Three lower bounds compared for a quadratic-plus-sextic potential on the line

(a) A particle on the line has H = −d²/dx² + V with V = 2x⁶ − x²/2 (ħ²/2m = 1). E₀ is its lowest energy. Bound E₀ by a solvable potential, by a factorization and by Temple's inequality.
(b) E₀ is its lowest energy among odd states. The rest is as in (a).

Bounds are rounded outwards (lower ones down, upper ones up), and energy variances are rounded up. Gaps, percentages and ratios of misses come from the rounded numbers as printed.

(a) The ground state has no node, so work among even states. By symmetry all formulas are written for x > 0.

The harmonic potential V₀ = x² has levels eₙ = 4n + 1. Since
  V − V₀ + 1/2 = 2x⁶ − 3x²/2 + 1/2 = (x² − 1/2)²(2x² + 2) ≥ 0
min–max gives E₀ ≥ 1 − 1/2 = 1/2.

For real W(x), integrating ‖ψ′ + Wψ‖² by parts gives H = A†A + U, with A = d/dx + W and U = V + W′ − W² (W(0) = 0 leaves no boundary term). As A†A ≥ 0, E₀ ≥ inf U, and a number lies under U if the difference can be written with no negative term. With W = bx³ + ax, U = (2 − b²)x⁶ − 2abx⁴ + (−a² + 3b − 1/2)x² + a, and inf U is largest near a = 1.15 and b = 0.874. For W = 9x³/10 + 23x/20,
  W′ = 27x²/10 + 23/20 and W² = 81x⁶/100 + 207x⁴/100 + 529x²/400
  U = 119x⁶/100 − 207x⁴/100 + 351x²/400 + 23/20
  U − 9/8 = 119x⁶/100 − 207x⁴/100 + 351x²/400 + 1/40 = (119/100)x²(x² − 7/8)² + (1/80)(x² − 43/32)² + 199/81920 ≥ 0
so E₀ ≥ 9/8 = 1.125.

Let E₁ be the next level in this sector. The harmonic potential V₀ = 4x² has levels eₙ = 2(4n + 1). Since
  V − V₀ + 8/3 = 2x⁶ − 9x²/2 + 8/3 = 2x²(x² − 1)² + 4(x² − 13/16)² + 5/192 ≥ 0
min–max gives E₁ ≥ 10 − 8/3 = 22/3. If E₁ ≥ ρ, then (H − E₀)(H − ρ) ≥ 0, so a state of mean energy η < ρ and variance σ² gives Temple's bounds η − σ²/(ρ − η) ≤ E₀ ≤ η.

For ψ = φ = e^(−5x²/4), (H − 5/2)ψ = (2x⁶ − 27x²/4)φ. Averaging over the normalized φ², ⟨xⁿ⁺²⟩/⟨xⁿ⟩ = (n + 1)/5, so ⟨x²⟩ = 1/5, ⟨x⁴⟩ = 3/25, ⟨x⁶⟩ = 3/25, ⟨x⁸⟩ = 21/125 and ⟨x¹²⟩ = 2079/3125. Then
  (ψ, (H − 5/2)ψ) = ⟨2x⁶ − 27x²/4⟩ = 6/25 − 27/20 = −111/100
  ‖(H − 5/2)ψ‖² = ⟨4x¹² − 27x⁸ + 729x⁴/16⟩ = 8316/3125 − 567/125 + 2187/400 = 179631/50000
so η = 5/2 − 111/100 = 139/100 and σ² = 179631/50000 − (111/100)² < 2.37. Thus E₀ ≥ 139/100 − 2.37/(22/3 − 139/100) > 0.991.

So 1.125 ≤ E₀ ≤ 1.390, a gap of 20% of the zero-point energy (1.33). Numerically (uncertified) E₀ ≈ 1.2291. On the same scale the lower bounds 0.500, 1.125 and 0.991 miss it by 55%, 7.8% and 18%, and the upper by 12%. Here the factorization comes 0.2381/0.1041 ≈ 2.3 times closer than Temple's inequality.

(b) Writing ψ = xf(|x|) makes f a radial function in 3 dimensions, with ∇²f = f″ + 2f′/x and weight x². Below, x stands for |x|.

The harmonic potential V₀ = 4x² has levels eₙ = 2(4n + 3). Since
  V − V₀ + 8/3 = 2x⁶ − 9x²/2 + 8/3 = 2x²(x² − 1)² + 4(x² − 13/16)² + 5/192 ≥ 0
min–max gives E₀ ≥ 6 − 8/3 = 10/3.

For real W(x), integrating ‖f′ + Wf‖² by parts gives H = A†A + U, with A = d/dx + W and U = V + div W − W², where div W = W′ + 2W/x (it is enough to treat f that vanish near x = 0). With W = bx³ + ax, U = (2 − b²)x⁶ − 2abx⁴ + (−a² + 5b − 1/2)x² + 3a, and inf U is largest near a = 1.55 and b = 0.850. For W = 13x³/16 + 25x/16,
  div W = 65x²/16 + 75/16 and W² = 169x⁶/256 + 325x⁴/128 + 625x²/256
  U = 343x⁶/256 − 325x⁴/128 + 287x²/256 + 75/16
  U − 23/5 = 343x⁶/256 − 325x⁴/128 + 287x²/256 + 7/80 = (x² − 1)²(343x²/256 + 7/192) + (5/48)(x² − 7/10)² ≥ 0
so E₀ ≥ 23/5 = 4.6.

The harmonic potential V₀ = 9x² has levels eₙ = 3(4n + 3). Since
  V − V₀ + 8 = 2x⁶ − 19x²/2 + 8 = (x² − 5/4)²(2x² + 39/8) + (1/8)(x² − 7/4)² ≥ 0
min–max gives E₁ ≥ 21 − 8 = 13.

For f = φ = e^(−3x²/2), (H − 9)f = (2x⁶ − 19x²/2)φ. Averaging over the normalized φ², ⟨xⁿ⁺²⟩/⟨xⁿ⟩ = (n + 3)/6, so ⟨x²⟩ = 1/2, ⟨x⁴⟩ = 5/12, ⟨x⁶⟩ = 35/72, ⟨x⁸⟩ = 35/48 and ⟨x¹²⟩ = 5005/1728. Then
  (f, (H − 9)f) = ⟨2x⁶ − 19x²/2⟩ = 35/36 − 19/4 = −34/9
  ‖(H − 9)f‖² = ⟨4x¹² − 38x⁸ + 361x⁴/4⟩ = 5005/432 − 665/24 + 1805/48 = 580/27
so η = 9 − 34/9 = 47/9 and σ² = 580/27 − (34/9)² = 584/81. Thus E₀ ≥ 47/9 − (584/81)/(13 − 47/9) = 451/105 > 4.29.

So 4.60 ≤ E₀ ≤ 5.23, a gap of 13% of the height above the bottom of the well (4.95). Numerically (uncertified) E₀ ≈ 4.854. On the same scale the lower bounds 3.33, 4.60 and 4.29 miss it by 31%, 5.1% and 11%, and the upper by 7.6%. Here the factorization comes 0.564/0.254 ≈ 2.2 times closer than Temple's inequality.